The Hartree–Fock weight in HSAl, from energy moments

HSAl lies in the yz plane, with z pointing from S to Al and H on the +y side. It has S–H = 1.36 Å, S–Al = 2.27 Å and ∠HSAl = 90°. Ĥ is the Coulomb Hamiltonian of 8 electrons (22 more are frozen) in 8 orbitals: 10a′² 11a′² 3a″² 12a′² of Hartree–Fock (RHF) in cc-pVDZ, and the span of their 4 most occupied MP2 natural virtuals. Its rounded integrals define a finite-basis problem, not the continuum one. Energies are in mEh, with totals counted from E(RHF) = −640.059 Eh. The Fock levels are 10a′ −533 (56% on S), 11a′ −469 (63% on S), 3a″ −370 (94% on S), 12a′ −306 (72% on Al), 13a′ 132 (98% on Al), 4a″ 182, 14a′ 330 (44% on S) and 15a′ 480. Percentages are uncertified weights of orbitals on atoms and, below, of vectors in excitations i → a of the RHF determinant (only the largest are listed).

ψ is the lowest of 924 ¹A′ states (in Cs), with energy E₀. Bound w = |⟨Φ|ψ⟩|², for the RHF determinant Φ, from its Lanczos coefficients a_k (diagonal) and b_k, which encode its energy moments, and a sharp floor under the second level. Bounds are rounded outwards. Widths are taken from the printed bounds; other table entries, intermediate steps and diagnostics use unrounded values.

As exceptions, (V/D)², the share of the variance and the share of the slack come from the printed numbers.

The second ¹A′ level (91% 12a′ → 13a′), rounded down, is β = 180. A verified Cholesky factorization of Ĥ − β plus a rank-one term proves that only ψ lies below it (this step needs the whole matrix, and is not timed below). So w is Φ's whole weight below 180. These are the heaviest excitations in ψ, each with the norm V and mean energy D of its part of ĤΦ, and the first-order weight (V/D)² (all uncertified):
excitation | coupling V | energy D | (V/D)² | weight in ψ
12a′² → 13a′² | 47 | 419 | 0.013 | 0.010
11a′ 12a′ → 13a′² | 37 | 665 | 0.0031 | 0.0042
10a′² → 14a′² | 80 | 1142 | 0.0049 | 0.0041
11a′ 3a″ → 4a″ 15a′ | 69 | 1058 | 0.0043 | 0.0026
12a′² → 4a″² | 35 | 534 | 0.0043 | 0.0024

Their V² make up 29% of the variance, b₁² = 236.22². With a₁ = 0, Cantelli's inequality gives w ≥ 180²/(180² + 236.22²) ≈ 0.367. Next, a₂ = 1135.72, so the Ritz values are 567.86 ∓ √(567.86² + 236.22²) = −47.17 and 1182.89. As E₀ is below the first, averaging (Ĥ − 1182.89)² in Φ gives w ≤ (236.22² + 1182.89²)/1230.06² ≈ 0.962 (Gauss). For the other side, the pivots of the Lanczos matrix minus β start from d₁ = −180, with d₂ = 1135.72 − 180 + 236.22²/180 = 1265.7. Closing the chain with a* = β + b₂²/d₂ = 180 + 414.55²/1265.7 = 315.8 makes β an eigenvalue, with the levels −72.8, 180 and 1344.3 (Gauss–Radau) and the lowest eigenvector (1, −0.3083, 0.3289). No spectrum with these moments has less weight below β (Chebyshev–Markov–Stieltjes), so w ≥ 1/(1 + 0.3083² + 0.3289²) ≈ 0.831.

Repeating this for 10 steps (7 ms to find a_k and b_k), the lowest levels also enclose E₀ (Lehmann, Ritz). The last column uses the uncertified w = 0.94303:
k | a_k | b_k | d_k | a* | E₀ ≥ | E₀ ≤ | w ≥ | w ≤ | width/(1 − w)
1 | 0 | 236 | −180 | −130 | −310.0 | 0 | 0.367 | 1 | 11
2 | 1136 | 415 | 1266 | 316 | −72.9 | −47.1 | 0.831 | 0.962 | 2.3
3 | 1659 | 881 | 1344 | 758 | −57.7 | −51.3 | 0.911 | 0.953 | 0.74
4 | 1881 | 974 | 1123 | 1024 | −55.0 | −52.7 | 0.929 | 0.948 | 0.33
5 | 2764 | 1203 | 1740 | 1012 | −53.93 | −53.20 | 0.9378 | 0.9448 | 0.12
6 | 2728 | 1300 | 1716 | 1164 | −53.60 | −53.33 | 0.9410 | 0.9439 | 0.051
7 | 2586 | 994 | 1422 | 875 | −53.479 | −53.397 | 0.9423 | 0.9434 | 0.019
8 | 2071 | 988 | 1196 | 996 | −53.446 | −53.417 | 0.94275 | 0.94316 | 0.0072
9 | 2407 | 997 | 1411 | 885 | −53.4329 | −53.4238 | 0.94293 | 0.94308 | 0.0026
10 | 2189 | 1006 | 1304 | 955 | −53.4291 | −53.4260 | 0.942997 | 0.943050 | 0.00093

At k = 3, 76% of the slack is in the lower bound, whose spectrum puts 0.051 at 180. The true second level has 9.5×10⁻⁵, and the heaviest excited levels have 0.0062 at 372 (72% 12a′² → 13a′²), 0.0029 at 544 (34% 3a″ 12a′ → 13a′ 4a″) and 0.0033 at 1134 (5.5% 10a′ 12a′ → 14a′ 15a′), uncertified. Lowering β to 63 or −7 would leave w ≥ 0.824 or 0.487. Knowing E₀ = −53.43 would give Eckart's w ≥ 180/233.43 ≈ 0.771, and Gordon's w ≤ 1/(1 + (53.43/236.22)²) ≈ 0.952, and then [0.926, 0.946] at k = 2, [0.9381, 0.9438] at k = 3 and [0.9414, 0.9434] at k = 4.

Varying S–H, with new orbitals each time:
S–H | b₁ | a₂ | b₂ | β | w ≥ (Cantelli) | w at k = 2 | w later | heaviest excitation
1.20 Å | 235 | 1168 | 421 | 184 | 0.380 | [0.839, 0.964] | [0.9433, 0.9463] at k = 6 | 1.1% 12a′² → 13a′²
1.36 Å | 236 | 1136 | 415 | 180 | 0.367 | [0.831, 0.962] | [0.9410, 0.9439] at k = 6 | 1.0% 12a′² → 13a′²
1.60 Å | 239 | 1049 | 421 | 169 | 0.333 | [0.795, 0.956] | [0.9312, 0.9346] at k = 6 | 1.1% 12a′² → 13a′²
1.80 Å | 241 | 966 | 446 | 135 | 0.239 | [0.708, 0.948] | [0.9152, 0.9197] at k = 6 | 1.7% 11a′² → 14a′²
2.20 Å | 243 | 835 | 503 | 11 | 0.002 | [0.201, 0.933] | [0.8617, 0.8647] at k = 8 | 7.9% 11a′² → 13a′²